Binary alloy on the lattice of corner-sharing octahedra, with V₁, V₂ and W

The infinite lattice of corner-sharing octahedra consists of the integer points (x, y, z) with exactly one odd coordinate, with metric R² = x² + y² + z². Each site has an occupation n = 0 or 1, and H = Σ V nᵢnⱼ + Σ W nᵢnⱼnₖ, counting each pair once, with couplings labelled by symmetry class. A solute atom has n = 1, and a host atom n = 0. W acts on every image of the equilateral triangle (1,0,0), (0,1,0), (0,0,1) (8/3 per site).

class | R² | example | pairs per site
1 | 2 | (1,0,0) to (0,1,0) | 4
2 | 4 | (0,1,0) to (2,1,0), ends share 2 class-1 neighbours | 2

Bound the least energy per site E₀ at each concentration θ from 0 to 1, for (V₁, V₂, W) = (5, 2, −2), (2, 1, 1), (3, 3, −1), (4, 4, 1) and (2, 1, −1).

With spatial averages θ = ⟨n⟩, P = ⟨nᵢnⱼ⟩ and T = ⟨nᵢnⱼnₖ⟩, the energy per site is E = 4V₁P₁ + 2V₂P₂ + (8/3)WT. An inequality that holds in every state of a small cluster can be averaged over all the cluster's symmetry images. That makes it a linear constraint on these moments in any configuration, periodic or not. Below, a, b, c, … are the values on a cluster's sites, in order, and brackets give the classes of their pairs. Coexisting domains of two structures attain the chord between their points (θ, E). Kanamori's method proves a chord to be E₀ by writing E minus the chord as a sum of nonnegative terms.

For (5, 2, −2), E = 20P₁ + 4P₂ − (16/3)T. A search of periodic cells suggests these structures, with moments (θ, P₁, P₂, T):
I: the pure host; (0, 0, 0, 0); E = 0
II: solute atoms only at (2,1,0), (2,3,0), (0,0,1), (1,2,2), (3,2,2), (0,0,3), with periods (4,0,0), (0,4,0), (0,0,4) (24-site cell, space group Pm-3n); (1/4, 0, 0, 0); E = 0
III: solute atoms only where 2x + z ≡ 0 mod 4 (6-site cell, space group P4₂/mmc); (1/3, 0, 1/6, 0); E = 2/3
IV: solute atoms only at (1,0,0), (3,0,0), (0,1,0), (0,3,0), (0,0,1), (0,0,3), with periods (2,2,2), (2,−2,2), (−2,2,2) (12-site cell, space group Im-3m); (1/2, 1/4, 0, 1/4); E = 11/3
V: host atoms only at (2,1,0), (2,3,0), (0,0,1), (1,2,2), (3,2,2), (0,0,3), with periods (4,0,0), (0,4,0), (0,0,4) (24-site cell, space group Pm-3n); (3/4, 1/2, 1/2, 1/4); E = 32/3
VI: the pure solute; (1, 1, 1, 1); E = 56/3

On the equilateral triangle a (1,0,0), b (0,1,0), c (0,0,1) [all pairs in class 1; abc in T], ⟨ab(1−c) + ac(1−b) + bc(1−a)⟩ = 3P₁ − 3T, so L₁ = P₁ − T ≥ 0.
Chord I–II is exact, as E = (16/3)L₁ + (44/3)P₁ + 4P₂ ≥ 0.
On the square a (1,0,0), b (0,1,0), c (2,1,0), d (1,2,0) [ab, ac, bd, cd in class 1; ad, bc in 2], the integer N = a+b+c+d has ⟨N⟩ = 4θ and ⟨N²⟩ = 4θ + 8P₁ + 4P₂, so (N−1)(N−2) ≥ 0 gives L₂ = 1 − 4θ + 4P₁ + 2P₂ ≥ 0.
Chord II–III is exact, as E − (8θ − 2) = (16/3)L₁ + 2L₂ + (20/3)P₁ ≥ 0.
On the sites of L₁, L₃ = ⟨(1−a)(1−b)(1−c)⟩ = 1 − 3θ + 3P₁ − T ≥ 0.
Chord III–IV is exact, as E − (18θ − 16/3) = 2L₁ + 2L₂ + (10/3)L₃ ≥ 0.
On (0,1,0), (2,1,0) [in class 2], L₄ = ⟨(1−a)(1−b)⟩ = 1 − 2θ + P₂ ≥ 0.
On the sites of L₂, N = a+b+c+d has ⟨N⟩ = 4θ and ⟨N²⟩ = 4θ + 8P₁ + 4P₂, so (N−2)(N−3) ≥ 0 gives L₅ = 3 − 8θ + 4P₁ + 2P₂ ≥ 0.
Chord IV–V is exact, as E − (28θ − 31/3) = (16/3)L₃ + 2L₄ + L₅ ≥ 0.
On (1,0,0), (0,1,0) [in class 1], L₆ = ⟨(1−a)(1−b)⟩ = 1 − 2θ + P₁ ≥ 0.
Chord V–VI is exact, as E − (32θ − 40/3) = (16/3)L₃ + 4L₄ + 4L₆ ≥ 0.

The formation energies E − (56/3)θ are −14/3 (II), −50/9 (III), −17/3 (IV) and −10/3 (V). A linear program at fixed θ also bounds E₀, starting from the range that the one-site moment leaves each term alone (Fréchet's inequalities). The table gives its bound at the θ of II, III, IV and V as larger clusters are admitted, and the worst gap there, relative to the 146/81 by which III beats a random arrangement with the same θ, which has E = 200/81.

θ | 1/4 | 1/3 | 1/2 | 3/4 | gap
each term alone (Fréchet) | −4/3 | −16/9 | −8/3 | 8 | 351%
plus L on ≤ 3 sites | 0 | 0 | 10/3 | 32/3 | 37%
plus L on ≤ 4 sites | 0 | 2/3 | 11/3 | 32/3 | 0

For (2, 1, 1), E = 8P₁ + 2P₂ + (8/3)T. The candidates are:
I: θ = 0, E = 0
II: θ = 1/4, E = 0
III: θ = 1/3, E = 1/3
VII: solute atoms only at (0,1,0), (0,3,0), (0,0,1), (1,0,2), (1,2,2), (0,0,3), with periods (2,2,0), (2,−2,0), (2,0,4) (12-site cell, space group Fmmm); (1/2, 1/6, 1/6, 0); E = 5/3
VIII: host atoms only where 2x + z ≡ 0 mod 4 (6-site cell, space group P4₂/mmc); (2/3, 1/3, 1/2, 0); E = 11/3
V: θ = 3/4, E = 17/3
VI: θ = 1, E = 38/3

Chord I–II is exact, as E = 8P₁ + 2P₂ + (8/3)T ≥ 0.
Chord II–III is exact, as E − (4θ − 1) = L₂ + 4P₁ + (8/3)T ≥ 0.
Chord III–VII is exact, as E − (8θ − 7/3) = L₂ + (4/3)L₃ + 4T ≥ 0.
Chord VII–VIII is exact, as E − (12θ − 13/3) = (4/3)L₃ + L₅ + 4T ≥ 0.
On the sites of L₁, ⟨a(1−b)(1−c) + b(1−a)(1−c) + c(1−a)(1−b)⟩ = 3θ − 6P₁ + 3T, so L₇ = θ − 2P₁ + T ≥ 0.
Chord VIII–V is exact, as E − (24θ − 37/3) = L₅ + (28/3)L₆ + (8/3)L₇ ≥ 0.
Chord V–VI is exact, as E − (28θ − 46/3) = 2L₄ + (40/3)L₆ + (8/3)L₇ ≥ 0.
The formation energies E − (38/3)θ are −19/6 (II), −35/9 (III), −14/3 (VII), −43/9 (VIII) and −23/6 (V). At θ = 2/3 the linear program's bound, with Fréchet's inequalities always kept, drops from 11/3 to 10/3 without L₅. No other single L matters there.

For (3, 3, −1), E = 12P₁ + 6P₂ − (8/3)T. The candidates are:
I: θ = 0, E = 0
II: θ = 1/4, E = 0
IV: θ = 1/2, E = 7/3
V: θ = 3/4, E = 25/3
VI: θ = 1, E = 46/3

Chord I–II is exact, as E = (8/3)L₁ + (28/3)P₁ + 6P₂ ≥ 0.
Chord II–IV is exact, as E − ((28/3)θ − 7/3) = (8/3)L₁ + (7/3)L₂ + (4/3)P₂ ≥ 0.
Chord IV–V is exact, as E − (24θ − 29/3) = (8/3)L₃ + 4L₄ + L₅ ≥ 0.
Chord V–VI is exact, as E − (28θ − 38/3) = (8/3)L₃ + 6L₄ + 4L₆ ≥ 0.
The formation energies E − (46/3)θ are −23/6 (II), −16/3 (IV) and −19/6 (V).

For (4, 4, 1), E = 16P₁ + 8P₂ + (8/3)T. The candidates are:
I: θ = 0, E = 0
II: θ = 1/4, E = 0
VII: θ = 1/2, E = 4
VIII: θ = 2/3, E = 28/3
V: θ = 3/4, E = 38/3
VI: θ = 1, E = 80/3

Chord I–II is exact, as E = 16P₁ + 8P₂ + (8/3)T ≥ 0.
Chord II–VII is exact, as E − (16θ − 4) = 4L₂ + (8/3)T ≥ 0.
Chord VII–VIII is exact, as E − (32θ − 12) = 4L₅ + (8/3)T ≥ 0.
Chord VIII–V is exact, as E − (40θ − 52/3) = 4L₅ + (16/3)L₆ + (8/3)L₇ ≥ 0.
Chord V–VI is exact, as E − (56θ − 88/3) = 8L₄ + (64/3)L₆ + (8/3)L₇ ≥ 0.
The formation energies E − (80/3)θ are −20/3 (II), −28/3 (VII), −76/9 (VIII) and −22/3 (V).

For (2, 1, −1), E = 8P₁ + 2P₂ − (8/3)T. The candidates are:
I: θ = 0, E = 0
II: θ = 1/4, E = 0
III: θ = 1/3, E = 1/3
IV: θ = 1/2, E = 4/3
VI: θ = 1, E = 22/3

Chord I–II is exact, as E = (8/3)L₁ + (16/3)P₁ + 2P₂ ≥ 0.
Chord II–III is exact, as E − (4θ − 1) = (8/3)L₁ + L₂ + (4/3)P₁ ≥ 0.
Chord III–IV is exact, as E − (6θ − 5/3) = 2L₁ + L₂ + (2/3)L₃ ≥ 0.
Chord IV–VI is exact, as E − (12θ − 14/3) = (8/3)L₃ + 2L₄ ≥ 0.
The formation energies E − (22/3)θ are −11/6 (II), −19/9 (III) and −7/3 (IV). At θ = 1/2 the linear program's bound drops from 4/3 to 1 without L₃. No other single L matters there.

The searches whose results were kept took 0.5 s.